Delsarte–Yudin bounds for 49 particles on the sphere S³ with the softened repulsion 1/(r² + 0.2)

N = 49 classical particles lie on the unit sphere in ℝ⁴, and r is the chord between two. The energy E sums 1/(r² + 0.2) over all 1176 pairs, and E₀ is its minimum.

Bounds are rounded outwards (lower ones down, upper ones up). Gaps come from the printed bounds, and shares of the gap are rounded so that they add up.

With t = x·y = 1 − r²/2, a pair has f(t) = 1/(2.2 − 2t). The zonal polynomials of S³ are P₁ = t, P₂ = (4t² − 1)/3, P₃ = 2t³ − t, P₄ = (16t⁴ − 12t² + 1)/5, P₅ = (16t⁵ − 16t³ + 3t)/3, P₆ = (64t⁶ − 80t⁴ + 24t² − 1)/7, P₇ = 16t⁷ − 24t⁵ + 10t³ − t, … By the addition theorem, each structure factor S_k = 1 + (2/49) Σ_pairs P_k(t) is a sum of squares. For h = Σ c_k P_k,
E = 1200.5 c₀ − 24.5 h(1) + Σ_pairs (f − h) + 24.5 Σ_(k≥1) c_k S_k,
so E₀ ≥ 1200.5 c₀ − 24.5 h(1) if h ≤ f and c₁, c₂, … ≥ 0.

Where should h touch f? The uniform moments are ⟨t^j⟩ = 0, 1/4, 0, 1/8, 0, 5/64, 0, 7/128, … If S₁ to S_m vanished, a particle's 48 partners would have Σ t^j = 49⟨t^j⟩ − 1 = −1, 45/4, −1, 41/8, −1, 181/64, −1, 215/128, … up to j = m. Rule m, the Gauss or Radau quadrature for these sums, puts w partners at each root t of a polynomial. As f's derivatives are nonnegative, its Hermite interpolant there is an h ≤ f. Each has c_k ≥ 0, and proves E₀ ≥ 24.5 Σ w f. The last column is the rule's own 1 + Σ w P_(m+1)(t), which no real configuration can make negative. All entries are calculated from the unrounded t and w.
m | polynomial | t (w) | f(t) | lower bound | S_(m+1)
1 | 48t + 1 | −0.021 (48) | 0.4461 | 524 | −15
2 | (t + 1)(188t − 41) | −1 (9.41), 0.218 (38.59) | 0.2381, 0.5669 | 590.8 | −16
3 | 176t² + 12t − 41 | −0.518 (23.34), 0.450 (24.66) | 0.3090, 0.7690 | 641.2 | −7.8
4 | (t + 1)(246t² − 58t − 41) | −1 (3.26), −0.307 (25.92), 0.543 (18.82) | 0.2381, 0.3554, 0.8974 | 658.4 | −7.7
5 | 70t³ + 12t² − 31t − 2 | −0.727 (11.11), −0.064 (23.08), 0.619 (13.81) | 0.2737, 0.4297, 1.039 | 669.00 | −3.8
6 | (t + 1)(464t³ − 54t² − 174t + 9) | −1 (1.39), −0.583 (14.25), 0.051 (20.58), 0.649 (11.79) | 0.2381, 0.2970, 0.4768, 1.107 | 671.97 | −2.4
7 | 304t⁴ + 160t³ − 168t² − 60t + 9 | −0.855 (4.62), −0.448 (14.25), 0.117 (18.21), 0.660 (10.92) | 0.2557, 0.3229, 0.5086, 1.137 | 672.806 | 1.7
At m = 8, the rule has a root outside (−1, 1). Rule 7 has S₉ = 6.1, S₁₀ = −0.16, S₁₁ = −2.4, S₁₂ = 1.6, S₁₃ = 0.79.

For an explicit h of degree 6, round the nodes to −1, −0.6, −0.6, 0.05, 0.05, 0.65, 0.65 (doubled where h is tangent). Calculated unrounded and shown to 5 decimals, f's divided differences are
order 0: 0.2381, 0.29412, 0.29412, 0.47619, 0.47619, 1.11111, 1.11111
order 1: 0.14006, 0.17301, 0.28011, 0.45351, 1.0582, 2.46914
order 2: 0.08239, 0.16477, 0.26677, 1.00781, 2.35156
order 3: 0.07846, 0.15693, 0.59283, 2.23958
order 4: 0.07473, 0.34872, 1.3174
order 5: 0.16606, 0.77494
order 6: 0.36902
h = 0.2381 + 0.14006(t + 1) + 0.08239(t + 1)(t + 0.6) + 0.07846(t + 1)(t + 0.6)² + 0.07473(t + 1)(t + 0.6)²(t − 0.05) + 0.16606(t + 1)(t + 0.6)²(t − 0.05)² + 0.36902(t + 1)(t + 0.6)²(t − 0.05)²(t − 0.65)
= 0.45442 + 0.41805t + 0.33605t² + 0.21735t³ + 0.41515t⁴ + 0.70114t⁵ + 0.36902t⁶
= 0.61915 + 0.74583 P₁ + 0.64124 P₂ + 0.45924 P₃ + 0.27388 P₄ + 0.13146 P₅ + 0.04036 P₆.
Here f − h = (t + 1)(t + 0.6)²(t − 0.05)²(t − 0.65)² f⁽⁷⁾(ξ)/5040 ≥ 0, h(1) = 2.9112 and E₀ ≥ 671.9.

Rule 7 violates S₁₀ ≥ 0. Linear programs go further, with h ≤ f proved in interval arithmetic.
degree | k > 7 held at S_k ≈ 0 | nearest shells t (w) with w ≥ 0.01, uncertified | lower bound | next S_k ≤ −0.002 (k ≤ 24) | seconds
10 | 10 | −0.446 (14.22), 0.117 (18.19), 0.66 (10.91) | 672.809 | S₁₁ = −2.5 | 0.04
11 | 11 | −0.211 (7.23), 0.151 (15.71), 0.663 (10.69) | 672.921 | S₁₂ = −0.55 | 0.04
12 | 10, 11, 12 | −0.159 (7.26), 0.161 (14.8), 0.663 (10.64) | 672.937 | S₁₃ = −0.68 | 0.04
13 | 10, 11, 12, 13 | −0.074 (7.65), 0.178 (12.91), 0.664 (10.59) | 672.955 | S₂₀ = −0.80 | 0.05
24 | 10, 11, 12, 13, 20 | −0.058 (7.59), 0.181 (12.55), 0.664 (10.59) | 672.956 | – | 0.1

The best of 1000 numerical descents has, numerically, 26 kinds of site, with t from −0.983 to 0.730. Its verified energy gives 672.956 ≤ E₀ ≤ 673.574. Random positions average 754.69, so the correlation energy (the amount that the upper bound saves) is 81.12. Relative to the correlation energy, the gap is 184% at degree 1, 102% at 2, 40% at 3, 19% at 4, 5.6% at 5, 2.0% at 6, 0.95% at 7, 0.94% at 10, 0.80% at 11, 0.79% at 12, 0.76% at 13 and 0.76% at 24.

Of the remaining gap of 0.618, Σ (f − h) supplies 44.9% (all shares are uncertified, and from unrounded values). Here the trial's pairs are assigned to the relaxed optimum's nearest shell in t:
r | partners, relaxed | partners, trial | share of gap
0.820 | 10.6 | 10.82 | 38.6%
1.280 | 12.6 | 11.71 | 4.5%
1.455 | 7.59 | 8.49 | 0.2%
1.673 | 5.77 | 5.35 | 0.1%
1.759 | 7.23 | 6.2 | under 0.1%
1.851 | 1.12 | 2.9 | under 0.1%
1.944 | 3.15 | 2.53 | 1.5%
The S_k supply 55.1%, with 12.3% from those that the next table leaves out. Forbidding P_k at degree 24 adds the last column to the relative gap. A 0 means zero within the solvers' tolerance.
k | c_k | relaxed S_k | trial S_k | share of gap | loss
1 | 0.759 | 0 | 2.6×10⁻¹⁰ | under 0.1% | 404%
2 | 0.665 | 0 | 0.00011 | 0.3% | 159%
5 | 0.165 | 0 | 0.0051 | 3.4% | 15%
6 | 0.0688 | 0 | 0.020 | 5.5% | 4.2%
7 | 0.0184 | 0 | 0.29 | 21.5% | 0.84%
8 | 0 | 2.5 | 2.8 | 0% | 0
9 | 0 | 4.4 | 2.9 | 0% | 0
10 | 0.00317 | 0 | 0.44 | 5.6% | 0.0081%
11 | 0.00513 | 0 | 0.32 | 6.5% | 0.13%

No slack term can exceed the gap, so a ground state has every r ≥ 0.34 (by interval bounds on the last f − h; the trial's least is 0.735) and S₁ ≤ 0.618/(24.5c₁) ≤ 0.034, or |Σx| ≤ 1.3.